Ising model on the breathing pyrochlore lattice, with J₁, J₂, J₄, Y and h

The infinite breathing pyrochlore lattice has sites (0,0,0), (2,2,0), (2,0,2), (0,2,2), repeated with periods (5,5,0), (5,0,5) and (0,5,5), with metric R² = x² + y² + z². Each site has a spin σ = ±1, and H = Σ J σᵢσⱼ + Σ Y σᵢσⱼσₖσₗ − Σ h σᵢ, counting each pair once, with couplings labelled by symmetry class. Y acts on every image of the regular tetrahedron (0,0,0), (2,2,0), (2,0,2), (0,2,2) (1/4 per site).

class | R² | example | pairs per site
1 | 8 | (0,0,0) to (2,2,0) | 3/2
2 | 18 | (−3,−3,0) to (0,0,0) | 3/2
4 | 50 | (0,0,0) to (−5,5,0) | 3

Bound the ground-state energy per site, E₀, for (J₁, J₂, J₄, Y, h) = (3, 1, 1, 1, 10), (3, −1, 1, 1, 9) and (20, −2, −1, 9, 53).

With spatial averages M = ⟨σ⟩, C = ⟨σᵢσⱼ⟩ and U = ⟨σᵢσⱼσₖσₗ⟩, the energy per site is E = (3/2)J₁C₁ + (3/2)J₂C₂ + 3J₄C₄ + (1/4)YU − hM. An inequality that holds in every state of a small cluster can be averaged over all the cluster's symmetry images. That makes it a linear constraint on these moments in any configuration, periodic or not. Below, a, b, c, … are the values on a cluster's sites, in order, and brackets give the classes of their pairs. Each step adds a constraint that the last optimum violates, and minimizes E again. The steps were picked from a wider search, with the final certificate known.

For (3, 1, 1, 1, 10), E = −10M + (9/2)C₁ + (3/2)C₂ + 3C₄ + (1/4)U. Term by term, E ≥ −77/4 at the moments (M, C₁, C₂, C₄, U) = (1, −1, −1, −1, −1).
On the pair a (0,0,0), b (2,2,0) [in class 1], L₁ = ⟨(1−a)(1−b)⟩ = 1 − 2M + C₁ ≥ 0. It was −2 at the last optimum; now linear programming gives E ≥ −41/4 at (1, 1, −1, −1, −1).
On (0,0,0), (−5,5,0) [in class 4], L₂ = ⟨(1−a)(1−b)⟩ = 1 − 2M + C₄ ≥ 0. It was −2; now E ≥ −37/4 at (0, −1, −1, −1, −1).
On the equilateral triangle a (0,0,0), b (−5,5,0), c (−5,0,5) [all pairs in class 4], ⟨(a+b+c)²⟩ = 3 + 6C₄ ≥ 1, as the sum is odd, so L₃ = 1 + 3C₄ ≥ 0. It was −2; now E ≥ −91/12 at (1/3, −1/3, −1, −1/3, −1).
On (−3,−3,0), (0,0,0) [in class 2], L₄ = ⟨(1−a)(1−b)⟩ = 1 − 2M + C₂ ≥ 0. It was −2/3; now E ≥ −29/4 at (0, −1, −1, −1/3, −1).
On (0,0,0), (2,2,0), (2,0,2) [all pairs in class 1], (a+b+c)² ≥ 1 gives L₅ = 1 + 3C₁ ≥ 0. It was −2; now E ≥ −79/12 at (1/3, −1/3, −1/3, −1/3, −1).
On the regular tetrahedron a (0,0,0), b (2,2,0), c (2,0,2), d (0,2,2) [all pairs in class 1], ⟨(a+b+c+d−1)²⟩ = 5 − 8M + 12C₁ ≥ 1, so L₆ = 1 − 2M + 3C₁ ≥ 0. It was −2/3; now E ≥ −67/12 at (1/3, −1/9, −1/3, −1/3, −1).
On the regular tetrahedron a (0,−3,−3), b (−3,0,−3), c (−3,−3,0), d (0,0,0) [all pairs in class 2], ⟨(a+b+c+d−1)²⟩ = 5 − 8M + 12C₂ ≥ 1, so L₇ = 1 − 2M + 3C₂ ≥ 0. It was −2/3; now E ≥ −21/4 at (1/2, 0, 0, 0, −1).
The certificate is E + 21/4 = 3L₂ + (3/2)L₆ + (1/2)L₇ + (1/4)(1 + U), in which no term is negative. From above, a search of periodic cells suggests σ = −1 only at (5,2,−3), (0,0,0), (−3,5,2), (2,−3,5), with periods (10,0,0), (0,10,0), (0,0,10) (16-site cell). Per cell 12 of 24, 12 of 24 and 24 of 48 pairs are antiparallel, which matches the optimum, so E₀ = −21/4.
Relative to the ordering energy (a uniformly random configuration’s energy minus this one’s), 21/4, the gap went 267%, 95%, 76%, 44%, 38%, 25%, 6.3%, 0, and dropping one constraint reopens it to 19% (L₂), 19% (L₆) or 6.3% (L₇). For general couplings the multipliers are (3h − 3J₁ − 3J₂ − 18J₄)/4 on L₁, 3J₄ on L₂, (3J₁ + J₂ + 6J₄ − h)/4 on L₆, J₂/2 on L₇ and Y/4 on (1 + U). Varying J₄ alone, the proof holds for 0 ≤ J₄ ≤ 1. Below 0 the structure is beaten by σ = −1 only where x − z ≡ 3 mod 5 (4-site cell), with moments (1/2, 0, 0, 1, −1).

For (3, −1, 1, 1, 9), E = −9M + (9/2)C₁ − (3/2)C₂ + 3C₄ + (1/4)U. With L₁ to L₇, E ≥ −25/4 at (1/2, 0, 1, 0, −1).
The certificate is E + 25/4 = 3L₂ + (3/2)L₆ + (3/2)(1 − C₂) + (1/4)(1 + U). Take σ = −1 only at (0,−3,−3), (−3,0,−3), (−3,−3,0), (0,0,0), with periods (10,0,0), (0,10,0), (0,0,10) (16-site cell). Per cell 12 of 24, 0 of 24 and 24 of 48 pairs are antiparallel, which matches the optimum, so E₀ = −25/4.
Relative to the ordering energy, 25/4, dropping one constraint reopens the gap to 16% (L₂) or 16% (L₆). The simpler choice of σ = −1 only where y ≡ 0, 7 mod 10 (8-site cell) has moments (0, −1/3, 1, −1/3, 1), so the certificate's nonzero terms are L₂ = 2/3 and 1 + U = 2, and it lies 3·(2/3) + (1/4)·2 = 5/2 above the lower bound.

For (20, −2, −1, 9, 53), E = −53M + 30C₁ − 3C₂ − 3C₄ + (9/4)U. With L₁ to L₇, E ≥ −139/4 at (1/2, 0, 1, 1, −1).
On a (2,2,0), b (2,5,−3), c (−3,0,−3), d (0,0,0) [da in class 1; ab, cd in 2; bc in 4], one of a = b, b = c, c = d, d ≠ a must fail. Their failure rates obey 2(1 − C₂)/2 + (1 − C₄)/2 + (1 + C₁)/2 ≥ 1, or L₈ = 2 + C₁ − 2C₂ − C₄ ≥ 0. It was −1; now E ≥ −133/4 at (1/2, 0, 1/2, 1, −1).
On a (−5,2,−3), b (−5,5,0), c (0,0,0), d (0,2,2) [cd in 1; ab in 2; bc, da in 4], one of a = b, b = c, c ≠ d, d = a must fail. Their failure rates obey (1 − C₂)/2 + 2(1 − C₄)/2 + (1 + C₁)/2 ≥ 1, or L₉ = 2 + C₁ − C₂ − 2C₄ ≥ 0. It was −1/2; now E ≥ −131/4 at (1/2, 0, 2/3, 2/3, −1).
On a (0,−3,−3), b (5,2,−3), c (0,0,0), d (2,2,0), e (5,−3,2), f (2,0,2), add these lines, whose means follow the arrows:
  a + b + e − 3(c + d + f) → −6M
  3(cd + cf + df) → 9C₁
  −3(ac + bd + ef) → −9C₂
  −2(ab + ae + be) → −6C₄
Over 2⁶ states the least sum is −12, so L₁₀ = 4 − 2M + 3C₁ − 3C₂ − 2C₄ ≥ 0. It was −1/3; now E ≥ −65/2 at (1/2, 0, 1/2, 3/4, −1).
On a (−5,0,−5), b (−3,2,−5), c (−3,0,−3), d (−5,2,−3), e (−5,−5,0), f (−3,−3,0), g (0,0,0), k (−8,2,0), l (2,2,0), m (−5,5,0), o (−3,−5,2), p (−5,−3,2), r (−8,0,2), s (2,0,2), t (0,2,2), u (−3,5,2), v (−5,0,5), w (−3,2,5), add:
  5(cd + fp + gt) + 3(ab + ac + bc + ef + eo + fo + gl + gs + ls) → 42C₁
  −2(cf + cg + fg) − 5(dk + dm + pr + pv + tu + tw) → −36C₂
  −2(dp + dt + pt) − 5(cr + cu + fk + fw + gm + gv) − 6(ae + bl + os) → −54C₄
  3(cp + ct + df + dg + ft + gp) − 3(af + bg + ce + cl + fs + go) → 0, in a further class 3, with R² = 38
  3(abcd + efop + glst) → 9U
Over 2¹⁸ states the least sum is −63, so L₁₁ = 21 + 14C₁ − 12C₂ − 18C₄ + 3U ≥ 0. It was −3/2; now E ≥ −647/20 at (1/2, 0, 3/5, 3/5, −1).
The certificate is E + 647/20 = (509/20)L₁ + (9/20)L₆ + (3/5)L₁₀ + (1/10)L₁₁ + (39/20)(1 + U). Take σ = −1 only at (0,−3,−3), (−3,0,−3), (−3,−3,0), (0,0,0), (−8,0,2), (−3,5,2), with periods (10,5,−5), (10,−5,5), (5,10,5) (24-site cell). Per cell 18 of 36, 6 of 36 and 18 of 72 pairs are antiparallel, and the moments are (1/2, 0, 2/3, 1/2, −1), so −647/20 ≤ E₀ ≤ −129/4. The gap, (1/10)·1 = 1/10, comes from L₁₁ = 1. The search did not close it.
Relative to the ordering energy, 129/4, the gap went 7.8%, 3.1%, 1.6%, 0.78%, 0.31%, and dropping one constraint widens it to 31% (L₁), 1.2% (L₆), 0.78% (L₁₀) or 0.78% (L₁₁). The simpler choice of σ = −1 only at (0,7,−3), (−8,2,0), (0,2,2), (−3,5,2), with periods (5,0,5), (5,10,−5), (−5,10,5) (16-site cell) has moments (1/2, 0, 1/2, 7/12, −1), so the certificate's nonzero terms are L₁₀ = 1/3 and L₁₁ = 3/2, and it lies (3/5)·(1/3) + (1/10)·(3/2) = 7/20 above the lower bound.

The searches whose results were kept took 2 s.